Certified correlations of the spin-½ Heisenberg bond-alternating chain

Each cell n ∈ ℤ has spins aₙ and bₙ of length ½ (ħ = 1), and

H = Σₙ [−aₙ·bₙ + bₙ·aₙ₊₁].

Bound the mean of O = bₙ·aₙ₊₂, averaged over n, in every ground state, and then other correlations.

Bounds, including those on probabilities, are rounded outwards (lower ones down, upper ones up). Widths and probabilities come from the printed bounds.

The spectrum of O runs from −0.75 to 0.25. A matrix-product state of bond dimension χ = 32 has energy at most U = −0.82451 per cell. A ground state of H is a trial state for H + tΣₙO, so if that operator's energy is at least L(t), then t⟨O⟩ ≥ L(t) − U.

For t = 0.25, that operator is the sum of the translates of

K = −0.2 a₁·b₁ − 0.6 a₂·b₂ − 0.2 a₃·b₃ + 0.5 b₁·a₂ + 0.5 b₂·a₃ + 0.25 b₁·a₃.

The sectors of K begin at −0.798 for total spin 0, −0.797 for 1, −0.429 for 2 and 0.0625 for 3. So ⟨O⟩ ≥ (−0.798 + 0.82451)/0.25 ≥ 0.106.

For t = −0.25, take

K = −0.3 a₁·b₁ − 0.35 a₂·b₂ − 0.35 a₃·b₃ + 0.45 b₁·a₂ + 0.5 b₂·a₃ + 0.05 b₃·a₄ − 0.25 b₁·a₃.

The sectors of K begin at −0.8623 for total spin ½, −0.820 for 3/2, −0.488 for 5/2 and −0.0625 for 7/2. So ⟨O⟩ ≤ (−0.863 + 0.82451)/(−0.25) ≤ 0.154.

Averaged over translations, any state's density matrix on the consecutive sites a₁, b₁, a₂, b₂, a₃, b₃, a₄, b₄, a₅, b₅ (written a₁…b₅) has equal marginals on its first and last eight spins. Minimizing the energy over all such matrices, at round values of t picked with hindsight from the optimization below, gives:

t | L(t) | ⟨O⟩
−0.1 | −0.8375 | ≤ 0.130
−0.05 | −0.8310 | ≤ 0.130
−0.02 | −0.82716 | ≤ 0.133
0.02 | −0.82222 | ≥ 0.114
0.05 | −0.8186 | ≥ 0.118
0.1 | −0.8128 | ≥ 0.117

With t optimized for each side (in places only coarsely), and shown rounded, the interval closes as follows. Each row rests on separate certificates, which are not printed. Widths are fractions of the operator's spectral range.

best cluster tried of each length, by L(0) | L(0) | best t found (lower, upper) | ⟨O⟩ | width | time
a₁…a₃ | −0.8334 | 0.30, −0.51 | 0.104 to 0.188 | 8.4% | 0.06 s
a₁…b₃ | −0.8273 | 0.21, −0.25 | 0.110 to 0.160 | 5.0% | 0.09 s
a₁…a₄ | −0.8262 | 0.17, −0.19 | 0.113 to 0.151 | 3.8% | 0.1 s
a₁…b₄ | −0.8262 | 0.17, −0.19 | 0.113 to 0.151 | 3.8% | 0.2 s
a₁…a₅ | −0.82474 | 0.057, −0.071 | 0.118 to 0.132 | 1.4% | 1 s
a₁…b₅ | −0.82467 | 0.061, −0.061 | 0.118 to 0.129 | 1.1% | 2 s

Without any U, a₁…b₅ allows −0.75 to 0.25; with U = −0.49999 (χ = 1), −0.346 to 0.25; with U = −0.781 (χ = 2), 0.027 to 0.201; with U = −0.82431 (χ = 4), 0.115 to 0.132.

The same method bounds other means. The last two columns, from the density matrix that gives L(0) and from the trial state, are uncertified.

operator | spectral range | proved on a₁…b₅ | width | at L(0) | trial state
aₙ·bₙ | 1 | 0.128 to 0.139 | 1.1% | 0.133 | 0.133
bₙ·aₙ₊₁ | 1 | −0.697 to −0.685 | 1.2% | −0.691 | −0.692
aₙ·aₙ₊₁ | 1 | −0.164 to −0.148 | 1.6% | −0.156 | −0.155
aₙ·bₙ₊₁ | 1 | −0.062 to −0.042 | 2.0% | −0.052 | −0.049
bₙ·aₙ₊₂ | 1 | 0.118 to 0.129 | 1.1% | 0.124 | 0.122
aₙ·aₙ₊₂ | 1 | 0.034 to 0.053 | 1.9% | 0.043 | 0.039
aₙ·bₙ₊₂ | 1 | 0.008 to 0.038 | 3.0% | 0.026 | 0.014
bₙ·aₙ₊₃ | 1 | −0.048 to −0.028 | 2.0% | −0.038 | −0.033
aₙ·aₙ₊₃ | 1 | −0.039 to −0.003 | 3.6% | −0.027 | −0.011

These averages over n have consequences. The spins bₙ and aₙ₊₁ are entangled for at least some n, as −0.685 < −0.25, the limit for separable states, and form a singlet with mean probability 93.5 to 94.7%.